Does a stack of three dielectric layers reflect at every angle up to 90°?

An infinite stack of period 1 has thicknesses d = 0.4, 0.1 and 0.5 and permittivities ε = 12.5, 8 and 10. Let ν be the period over the vacuum wavelength, and λ = (2πν)². Light that has angle θ in vacuum obeys −(p u′)′ = λ w u, with p = 1 and w = ε − sin²θ for TE waves, or p = 1/ε and w = 1 − sin²θ/ε for TM waves. The first gap runs from ν₁ to ν₂. Is any frequency in it for both polarizations and all θ ≤ 90°?

Bounds are rounded outwards (lower ones down, upper ones up). Percentages come from the printed numbers.

As θ grows w falls, so by min–max every edge rises, and only ν₂ at 0° and ν₁ at 90° matter. At 0° the two polarizations have the same bands, so start there with TE. The edges are the two lowest antiperiodic eigenvalues λⱼ = 1/xⱼ, and by Hadamard's theorem the period's transfer matrix has (2 + tr T)/4 = Π(1 − λxⱼ). A layer with r = d/p, m = wd and φ² = λrm multiplies (u, pu′) by [[cos φ, r sin φ/φ], [−λm sin φ/φ, cos φ]]. The running product T is a power series with exact rational coefficients, shown here cut short and rounded:

through layer | r | m | T₁₁ | T₁₂ | T₂₁ | T₂₂
1 | 0.4 | 5 | 1 − λ + 0.16667λ² | 0.4 − 0.13333λ | −5λ + 1.6667λ² | 1 − λ + 0.16667λ²
2 | 0.1 | 0.8 | 1 − 1.54λ + 0.38027λ² | 0.5 − 0.25067λ | −5.8λ + 2.6773λ² | 1 − 1.36λ + 0.31787λ²
3 | 0.5 | 5 | 1 − 5.69λ + 5.1127λ² | 1 − 1.764λ | −10.8λ + 19.711λ² | 1 − 5.11λ + 4.5733λ²

The full, unrounded product has
(2 + tr T)/4 ≈ 1 − 2.7 λ + 2.42149 λ² − 0.868222 λ³ + 0.166719 λ⁴ − 0.0199158 λ⁵ + …

The xⱼ are the Green's operator's eigenvalues, all positive, and Newton's identities give its traces sₙ = Σ xⱼⁿ:
s₁ = Σr Σm/4 = 1×10.8/4 = 2.7
s₂ ≈ 2.7 s₁ − 2.42149 × 2 ≈ 2.44702
s₃ ≈ 2.7 s₂ − 2.42149 s₁ + 0.868222 × 3 ≈ 2.67360
s₄ ≈ 2.7 s₃ − 2.42149 s₂ + 0.868222 s₁ − 0.166719 × 4 ≈ 2.97061
s₅ ≈ 2.7 s₄ − 2.42149 s₃ + 0.868222 s₂ − 0.166719 s₁ + 0.0199158 × 5 ≈ 3.32055

Since x₁ ≤ s₁, ν₁ ≥ 0.0968 (Lyapunov, Krein). The ratio sₙ/sₙ₋₁ bounds x₁ from below, being a weighted mean of the xⱼ. Likewise the roots of (s₃ − xs₂)(s₅ − xs₄) = (s₄ − xs₃)² are Ritz values, and bound x₁ and x₂ from below. From these s₂ to s₅, x² − 1.5142x + 0.44047 ≈ 0, so x₁ ≥ 1.1214 and x₂ ≥ 0.392. Each leaves less of s₅ for the other: x₁⁵ + x₂⁵ ≤ s₅, with x₂ ≤ x₁, gives x₁ ≤ 1.2706 and x₂ ≤ 1.10. The exact traces confirm all four. Without rounding, in terms of ν = 1/(2π√x), and ending at other traces, against a true gap of about 0.011112 (uncertified, from the roots of 2 + tr T):

last trace | ν₁ | ν₂ | share of the gap proved
1 | ≥ 0.0968 | ≥ 0.136 | none
2 | [0.127, 0.168] | ≥ 0.151 | none
3 | [0.135, 0.153] | ≥ 0.151 | none
4 | [0.138, 0.151] | [0.152, 0.536] | 9.00%
5 | [0.1411, 0.1503] | [0.152, 0.255] | 15.3%
6 | [0.1440, 0.1490] | [0.153, 0.171] | 36.0%
7 | [0.14641, 0.14725] | [0.1567, 0.1593] | 85.0%
8 | [0.146778, 0.146870] | [0.15776, 0.15809] | 98.0%
9 | [0.1468169, 0.1468265] | [0.157913, 0.157952] | 99.8%

For TM at 90°:

through layer | r | m | T₁₁ | T₁₂ | T₂₁ | T₂₂
1 | 5 | 0.368 | 1 − 0.92λ + 0.14107λ² | 5 − 1.5333λ | −0.368λ + 0.11285λ² | 1 − 0.92λ + 0.14107λ²
2 | 0.8 | 0.0875 | 1 − 1.2494λ + 0.26719λ² | 5.8 − 2.4537λ | −0.4555λ + 0.20725λ² | 1 − 1.3925λ + 0.31274λ²
3 | 5 | 0.45 | 1 − 4.6519λ + 3.7740λ² | 10.8 − 17.816λ | −0.9055λ + 1.4507λ² | 1 − 5.1275λ + 4.1731λ²

The full, unrounded product has
(2 + tr T)/4 ≈ 1 − 2.44485 λ + 1.986794 λ² − 0.6455650 λ³ + 0.1123476 λ⁴ − 0.01216374 λ⁵ + …

s₁ = Σr Σm/4 = 10.8×0.9055/4 = 2.44485
s₂ ≈ 2.44485 s₁ − 1.986794 × 2 ≈ 2.003704
s₃ ≈ 2.44485 s₂ − 1.986794 s₁ + 0.6455650 × 3 ≈ 1.978037
s₄ ≈ 2.44485 s₃ − 1.986794 s₂ + 0.6455650 s₁ − 0.1123476 × 4 ≈ 1.983976
s₅ ≈ 2.44485 s₄ − 1.986794 s₃ + 0.6455650 s₂ − 0.1123476 s₁ + 0.01216374 × 5 ≈ 2.000239

From these s₂ to s₅, x² − 1.33251x + 0.325290 ≈ 0, so x₁ ≥ 1.0106 and x₂ ≥ 0.321. Then x₁ ≤ 1.1484 and x₂ ≤ 0.989. The exact traces confirm all four. Without rounding, in terms of ν = 1/(2π√x), and ending at other traces, against a true gap of about 0.01052:

last trace | ν₁ | ν₂ | share of the gap proved
1 | ≥ 0.101 | ≥ 0.143 | none
2 | [0.133, 0.176] | ≥ 0.159 | none
3 | [0.142, 0.161] | ≥ 0.159 | none
4 | [0.146, 0.159] | [0.159, 0.578] | none
5 | [0.1485, 0.1584] | [0.160, 0.281] | 15.2%
6 | [0.1514, 0.1572] | [0.161, 0.182] | 36.1%
7 | [0.1542, 0.1554] | [0.1639, 0.1670] | 80.8%
8 | [0.15476, 0.15490] | [0.16514, 0.16553] | 97.3%
9 | [0.154820, 0.154834] | [0.165322, 0.165368] | 99.7%

So ν₁ at 90° lies in [0.154820, 0.154834] for TM, and nine traces likewise put it in [0.15357, 0.15359] for TE, against [0.157913, 0.157952] for ν₂ at 0°. Hence 0.154834 < ν < 0.157913 is in the gap throughout, which is 28% of the gap proved at 0°.